Be³⁺ in an anisotropic trap, m = 1: a two-sided bound from Temple's inequality, and the terms that raise the lower bound

An electron moves at distance r from a charge 4 fixed at the origin, and at distance ρ from the z axis. A harmonic trap centred on the origin has frequency 1.5 along z and 0.5 across. E is the lowest level with angular momentum 1 about the z axis. In atomic units
  H = −∇²/2 + V, with V = −4/r + ρ²/8 + 9z²/8.
The task is to bound E from both sides, without a basis set. Proved bounds are rounded outwards at each step, starting from unrounded values. The window and the final percentages come from the printed energies, and a number after “at most” is rounded up.

The configurations are 0 ≤ ρ ≤ r, and V = −4/r + 9r²/8 − ρ². The lowest state is unique and has no nodes beyond those that its symmetry forces, so it is χ times a function of r and ρ, where χ = x + iy. As ∇²χ = 0, ∇²(χf) = χΔf, where Δf = ∇²f + 2∇χ·∇f/χ. Then
  |∇r|² = 1, |∇ρ|² = 1, ∇r·∇ρ = ρ/r, Δr = 4/r, Δρ = 3/ρ.

Let E₁ be the next level among states of this form, or the start of their continuum if there is none. On these states (H − E)(H − E₁) ≥ 0, as no level lies between. For a trial state with mean ⟨H⟩ < E₁ and variance σ² = ⟨H²⟩ − ⟨H⟩², that gives
  ⟨H⟩ − σ²/(E₁ − ⟨H⟩) ≤ E ≤ ⟨H⟩ (Temple's inequality).
E₁ may be replaced by a proved lower bound that is still above ⟨H⟩, but not by a variational estimate, which is too high. So first bound E₁ from below.

Share the kinetic energy between K = −κ∇²/2 − 4/r and L = −η²∇²/2 + ρ²/8 + 9z²/8, with κ + η² = 1.
Take K first. This is hydrogen-like, with levels −8/(κn²), and among all states with this symmetry there is one with n = 2 below those with n = 3. So its two lowest levels are at least K₀ = −2/κ and K₁ = −8/(9κ).
Now take L. This is an oscillator with frequencies 0.5η across the axis and 1.5η along it. So its two lowest levels are at least L₀ = 1.75η and L₁ = 2.75η.
By Weyl's inequality, E₁ is at least K₁ + L₀ and at least K₀ + L₁. Scan η from 0 to 0.95 in steps of 0.05. Some of the results, including the best, are:
  η | K₁ + L₀ | K₀ + L₁
  0 | −0.89 | −2.00
  0.3 | −0.46 | −1.38
  0.6 | −0.34 | −1.48
  0.9 | −3.11 | −8.06
  0.5 | −0.32 | −1.30
The best is η = 0.5, which proves E₁ ≥ −0.32.

Another way is to use 1/r ≤ 1/ρ, where ρ is the distance from the axis, and leave out the trap across it. The motions along and across the axis then separate. Across it, there is a two-dimensional hydrogen-like atom, with levels −8/n², and with this angular momentum the lowest two have n = 3/2 and 5/2, and are −32/9 and −32/25. Along it, there is an oscillator of frequency 1.5, whose two lowest levels of this symmetry are 0.75 and 3.75. Exciting one or the other gives at least −0.53 or 0.19, which proves E₁ ≥ −0.53.

The better of these is E₁ ≥ −0.32. Now take ψ = χP exp(−S). For any function g,
  H(χg exp(−S)) = χ(Wg + ∇S·∇g − Δg/2) exp(−S), with W = V + ΔS/2 − |∇S|²/2.
The variance is the mean square of Hψ/ψ − ⟨H⟩, the deviation of the local energy. Each round shows how much of it lies in a few regions, but chooses its term by scanning a fixed list of 17 terms for P and 3 for S, with S limited to three terms in all. A constant in a denominator is tried at two values, and the better is used. Terms are ranked by the lower bound that they give. The best term, one of the next four, the one with the lowest ⟨H⟩ and a few drawn at random are shortlisted and optimized more thoroughly, and the best of them is kept. A large variational calculation, which is no part of the proof, is done first to set the regions and the constants, to measure gains and to judge when to stop.
The tables below are only computed. Those of the shortlists use unrounded values, and leave out near-ties with the best. For each state that is kept, P is optimized again after S is rounded, and ⟨H⟩ and σ² are enclosed by quadrature with rigorous error bounds.

Start with S = 2.3r and P = 1. The local energy is
  W = 0.6/r − 2.645 + 1.125r² − ρ²,
so its mean and variance follow from those of its terms, which are shown rounded:
  term | mean | covariances with the terms so far
  1/r | 1.15000 | 0.44083
  r² | 1.4178 | −0.54348, 1.7421
  ρ² | 1.1342 | −0.43478, 1.3936, 1.2864
Then ⟨H⟩ ≈ −1.4942 and σ² ≤ 0.303. Temple's correction is at most 0.303/1.17 ≤ 0.259, which proves −1.754 ≤ E ≤ −1.494.

Round 1. Of four regions, which may overlap, those with the most variance are:
  region | probability | share of σ² | mean deviation there
  r > 2 | 5% | 42% | 0.9
  ρ < 0.4 | 8% | 18% | 0.60
  ρ > 1.5 | 12% | 29% | 0.13
With S = αr, some shortlisted terms for P have these values of ∇S·∇g − Δg/2:
  g = r² − ρ²: −1 + 2αr − 2αρ²/r
  g = ρ²: 2αρ²/r − 4
  g = 1/(3 + r²): 5/(3 + r²)² − 2αr/(3 + r²)² − 4r²/(3 + r²)³
With all the parameters optimized again for each shortlisted term:
  term | its coefficient | ⟨H⟩ | σ² | lower bound
  r² − ρ² in P | −0.16 | −1.53353 | 0.0849 | −1.6035
  ρ² in P | no gain (meaning under about 1% of what is left to gain)
  ρ² in S | no gain
  r² − ρ² in S | 0.32 | −1.53279 | 0.0477 | −1.5721
  1/(3 + r²) in P | −15 | −1.51163 | 0.140 | −1.6291
Keep r² − ρ² in S, although r² − ρ² in P gives a lower ⟨H⟩. Rounded, S = 2.08r + 0.32(r² − ρ²) and P = 1.
Then ⟨H⟩ ≈ −1.53334 and σ² ≤ 0.0472. Temple's correction is at most 0.0472/1.21 ≤ 0.0391, which proves −1.5725 ≤ E ≤ −1.5333.

Round 2. Of four regions, which may overlap, those with the most variance are:
  region | probability | share of σ² | mean deviation there
  r > 2 | 6% | 55% | 0.58
  ρ < 0.4 | 6% | 10% | −0.03
  ρ > 1.5 | 16% | 61% | 0.32
With S = αr + β(r² − ρ²), some shortlisted terms for P have these values of ∇S·∇g − Δg/2:
  g = ρ⁶/r⁵: −24ρ⁴/r⁵ + 25ρ⁶/r⁷ + αρ⁶/r⁶ − 10βρ⁶/r⁵ + 10βρ⁸/r⁷
  g = r²: −5 + 2αr + 4βr² − 4βρ²
  g = rρ²: −4r − 4ρ²/r + 3αρ² + 2βrρ² − 2βρ⁴/r
  g = ρ⁴/r³: −12ρ²/r³ + 12ρ⁴/r⁵ + αρ⁴/r⁴ − 6βρ⁴/r³ + 6βρ⁶/r⁵
With all the parameters optimized again for each shortlisted term:
  term | its coefficient | ⟨H⟩ | σ² | lower bound
  ρ⁶/r⁵ in P | −0.026 | −1.53419 | 0.0433 | −1.5698
  r² in P | −0.072 | −1.54906 | 0.00857 | −1.5560
  rρ² in P | −0.019 | −1.54560 | 0.0208 | −1.5626
  ρ⁴/r³ in P | −0.053 | −1.53544 | 0.0394 | −1.5679
  ρ² in S | 0.13 | −1.54984 | 0.00584 | −1.5546
Keep ρ² in S. Rounded, S = 1.94r + 0.38(r² − ρ²) + 0.13ρ² and P = 1.
Then ⟨H⟩ ≈ −1.549757 and σ² ≤ 0.00599. Temple's correction is at most 0.00599/1.22 ≤ 0.00491, which proves −1.55467 ≤ E ≤ −1.54975.

Round 3. Of four regions, which may overlap, those with the most variance are:
  region | probability | share of σ² | mean deviation there
  r > 2 | 3% | 33% | 0.03
  ρ < 0.4 | 7% | 14% | −0.05
  ρ > 1.5 | 11% | 33% | −0.04
With S = αr + β(r² − ρ²) + γρ², some shortlisted terms for P have these values of ∇S·∇g − Δg/2:
  g = r² − ρ²: −1 + 2αr − 2αρ²/r + 4βr² − 4βρ²
  g = ρ²: −4 + 2αρ²/r + 4γρ²
  g = r: −2/r + α + 2βr − 2βρ²/r + 2γρ²/r
  g = ρ⁴: −12ρ² + 4αρ⁴/r + 8γρ⁴
  g = ρ⁶/r⁵: −24ρ⁴/r⁵ + 25ρ⁶/r⁷ + αρ⁶/r⁶ − 10βρ⁶/r⁵ + 10βρ⁸/r⁷ + 12γρ⁶/r⁵ − 10γρ⁸/r⁷
With all the parameters optimized again for each shortlisted term:
  term | its coefficient | ⟨H⟩ | σ² | lower bound
  r² − ρ² in P | 0.28 | −1.550207 | 0.00320 | −1.55281
  ρ² in P | no gain
  r in P | −0.25 | −1.549757 | 0.00510 | −1.55391
  ρ⁴ in P | 0.0014 | −1.549860 | 0.00576 | −1.55454
  ρ²/(0.5 + r²) in P | −0.086 | −1.550363 | 0.00266 | −1.55253
  ρ⁶/r⁵ in P | −0.013 | −1.549988 | 0.00495 | −1.55401
Keep ρ²/(0.5 + r²) in P. Rounded, S = 1.87r + 0.44(r² − ρ²) + 0.13ρ² and P = 1 − 0.09ρ²/(0.5 + r²).
Then ⟨H⟩ ≈ −1.550354 and σ² ≤ 0.00269. Temple's correction is at most 0.00269/1.23 ≤ 0.00219, which proves −1.55255 ≤ E ≤ −1.55035.

Round 4. Of four regions, which may overlap, those with the most variance are:
  region | probability | share of σ² | mean deviation there
  r < 0.5 | 8% | 42% | 0.03
  r > 2 | 3% | 30% | 0.08
  ρ < 0.4 | 7% | 43% | 0.02
With S = αr + β(r² − ρ²) + γρ², some shortlisted terms for P have these values of ∇S·∇g − Δg/2:
  g = rρ²: −4r − 4ρ²/r + 3αρ² + 2βrρ² − 2βρ⁴/r + 4γrρ² + 2γρ⁴/r
  g = 1/(3 + r²): 5/(3 + r²)² − 2αr/(3 + r²)² − 4βr²/(3 + r²)² + 4βρ²/(3 + r²)² − 4γρ²/(3 + r²)² − 4r²/(3 + r²)³
  g = r³: −9r + 3αr² + 6βr³ − 6βrρ² + 6γrρ²
With all the parameters optimized again for each shortlisted term:
  term | its coefficient | ⟨H⟩ | σ² | lower bound
  ρ⁶/r⁵ in P | no gain
  rρ² in P | −0.0075 | −1.550386 | 0.00244 | −1.55237
  1/(3 + r²) in P | −0.67 | −1.550452 | 0.00124 | −1.55146
  r³ in P | −0.012 | −1.550376 | 0.00186 | −1.55189
Keep 1/(3 + r²) in P. Rounded, S = 1.93r + 0.45(r² − ρ²) + 0.15ρ² and P = 1 − 0.07ρ²/(0.5 + r²) − 0.65/(3 + r²).
Then ⟨H⟩ ≈ −1.550447 and σ² ≤ 0.00125. Temple's correction is at most 0.00125/1.23 ≤ 0.00102, which proves −1.55147 ≤ E ≤ −1.55044.

Round 5. Of four regions, which may overlap, those with the most variance are:
  region | probability | share of σ² | mean deviation there
  r > 2 | 3% | 44% | −0.05
  ρ < 0.4 | 7% | 23% | 0.023
  ρ > 1.5 | 11% | 45% | −0.030
With S = αr + β(r² − ρ²) + γρ², some shortlisted terms for P have these values of ∇S·∇g − Δg/2:
  g = r²ρ²: −4r² − 9ρ² + 4αrρ² + 4βr²ρ² − 4βρ⁴ + 4γr²ρ² + 4γρ⁴
With all the parameters optimized again for each shortlisted term:
  term | its coefficient | ⟨H⟩ | σ² | lower bound
  r² − ρ² in P | 0.12 | −1.5504895 | 9.21×10⁻⁴ | −1.551238
  r²ρ² in P | 0.0056 | −1.5505210 | 9.00×10⁻⁴ | −1.551252
  ρ²/(3 + r²) in P | −0.31 | −1.5506107 | 2.51×10⁻⁴ | −1.550815
  ρ²/(r(2 + r)) in P | −0.014 | −1.5504562 | 0.00122 | −1.551445
Keep ρ²/(3 + r²) in P. Rounded, S = 1.99r + 0.486(r² − ρ²) + 0.116ρ² and P = 1 − 0.01ρ²/(0.5 + r²) − 1.23/(3 + r²) − 0.32ρ²/(3 + r²).
Then ⟨H⟩ ≈ −1.5506073 and σ² ≤ 2.59×10⁻⁴. Temple's correction is at most 2.59×10⁻⁴/1.23 ≤ 2.11×10⁻⁴, which proves −1.550819 ≤ E ≤ −1.550607.

Round 6. Of four regions, which may overlap, those with the most variance are:
  region | probability | share of σ² | mean deviation there
  r > 2 | 3% | 44% | 0.008
  ρ < 0.4 | 7% | 8% | 0.002
  ρ > 1.5 | 12% | 54% | −0.009
With S = αr + β(r² − ρ²) + γρ², some shortlisted terms for P have these values of ∇S·∇g − Δg/2:
  g = ρ⁴/r³: −12ρ²/r³ + 12ρ⁴/r⁵ + αρ⁴/r⁴ − 6βρ⁴/r³ + 6βρ⁶/r⁵ + 8γρ⁴/r³ − 6γρ⁶/r⁵
  g = ρ⁶/r⁴: −24ρ⁴/r⁴ + 22ρ⁶/r⁶ + 2αρ⁶/r⁵ − 8βρ⁶/r⁴ + 8βρ⁸/r⁶ + 12γρ⁶/r⁴ − 8γρ⁸/r⁶
With all the parameters optimized again for each shortlisted term:
  term | its coefficient | ⟨H⟩ | σ² | lower bound
  ρ⁴/r³ in P | 0.0025 | −1.5506161 | 2.27×10⁻⁴ | −1.550800
  r² − ρ² in P | −0.075 | −1.5506294 | 1.06×10⁻⁴ | −1.550715
  ρ⁶/r⁵ in P | 0.0016 | −1.5506164 | 2.21×10⁻⁴ | −1.550796
  ρ⁶/r⁴ in P | 0.0040 | −1.5506229 | 1.59×10⁻⁴ | −1.550752
  ρ² in P | 0.056 | −1.5506294 | 1.28×10⁻⁴ | −1.550734
  ρ²/(r(0.5 + r)) in P | no gain
Keep r² − ρ² in P. Rounded, S = 1.988r + 0.38(r² − ρ²) + 0.114ρ² and P = 1 − 0.01ρ²/(0.5 + r²) − 1.3/(3 + r²) − 0.35ρ²/(3 + r²) − 0.074(r² − ρ²).
Then ⟨H⟩ ≈ −1.55062900 and σ² ≤ 1.08×10⁻⁴. Temple's correction is at most 1.08×10⁻⁴/1.23 ≤ 8.79×10⁻⁵, which proves −1.5507169 ≤ E ≤ −1.5506289.

Round 7. Of four regions, which may overlap, those with the most variance are:
  region | probability | share of σ² | mean deviation there
  r > 2 | 3% | 58% | 0.013
  ρ < 0.4 | 7% | 8% | −0.001
  ρ > 1.5 | 12% | 64% | −0.002
With all the parameters optimized again for each shortlisted term:
  term | its coefficient | ⟨H⟩ | σ² | lower bound
  r³ in P | −0.0034 | −1.5506421 | 4.88×10⁻⁵ | −1.550682
  rρ² in P | −0.0035 | −1.5506419 | 5.04×10⁻⁵ | −1.550683
  ρ²/(r(0.5 + r)) in P | −0.0013 | −1.5506285 | 1.04×10⁻⁴ | −1.550713
  r²ρ² in P | −0.00072 | −1.5506410 | 5.28×10⁻⁵ | −1.550684
  ρ⁴/r³ in P | 0.00053 | −1.5506300 | 1.04×10⁻⁴ | −1.550715
Keep r³ in P. Rounded, S = 1.99r + 0.39(r² − ρ²) + 0.093ρ² and P = 1 − 0.007ρ²/(0.5 + r²) − 1.25/(3 + r²) − 0.373ρ²/(3 + r²) − 0.059(r² − ρ²) − 0.0034r³.
Then ⟨H⟩ ≈ −1.55064210 and σ² ≤ 4.94×10⁻⁵. Temple's correction is at most 4.94×10⁻⁵/1.23 ≤ 4.02×10⁻⁵, which proves −1.5506823 ≤ E ≤ −1.5506420.

Round 8. Of four regions, which may overlap, those with the most variance are:
  region | probability | share of σ² | mean deviation there
  r > 2 | 3% | 26% | 0.002
  ρ < 0.4 | 7% | 25% | −0.001
  ρ > 1.5 | 12% | 28% | −0.002
With S = αr + β(r² − ρ²) + γρ², some shortlisted terms for P have these values of ∇S·∇g − Δg/2:
  g = ρ⁴/r: −12ρ²/r + 5ρ⁴/r³ + 3αρ⁴/r² − 2βρ⁴/r + 2βρ⁶/r³ + 8γρ⁴/r − 2γρ⁶/r³
  g = rρ⁴: −12rρ² − 6ρ⁴/r + 5αρ⁴ + 2βrρ⁴ − 2βρ⁶/r + 8γrρ⁴ + 2γρ⁶/r
With all the parameters optimized again for each shortlisted term:
  term | its coefficient | ⟨H⟩ | σ² | lower bound
  ρ⁶/r⁴ in P | 0.0020 | −1.55064501 | 2.76×10⁻⁵ | −1.5506674
  ρ⁴/r in P | 0.0044 | −1.55064572 | 1.92×10⁻⁵ | −1.5506613
  rρ⁴ in P | 0.000058 | −1.55064256 | 4.71×10⁻⁵ | −1.5506809
  ρ²/(r(0.5 + r)) in P | −0.0023 | −1.55064208 | 4.11×10⁻⁵ | −1.5506755
  ρ⁶/r⁵ in P | 0.00049 | −1.55064281 | 4.58×10⁻⁵ | −1.5506800
Keep ρ⁴/r in P. Rounded, S = 1.99r + 0.41(r² − ρ²) + 0.093ρ² and P = 1 − 0.007ρ²/(0.5 + r²) − 1.16/(3 + r²) − 0.341ρ²/(3 + r²) − 0.0296(r² − ρ²) − 0.0078r³ + 0.0044ρ⁴/r.
Then ⟨H⟩ ≈ −1.55064567 and σ² ≤ 1.97×10⁻⁵. Temple's correction is at most 1.97×10⁻⁵/1.23 ≤ 1.61×10⁻⁵, which proves −1.5506618 ≤ E ≤ −1.5506456.
Only eight rounds were planned, so stop here.

The window is 1.6×10⁻⁵ wide. The large variational calculation gives E ≈ −1.5506469 and E₁ ≤ 0.45 (computed). So 92% of the window lies below E, and a better bound on E₁ could cut Temple's correction by at most 39%.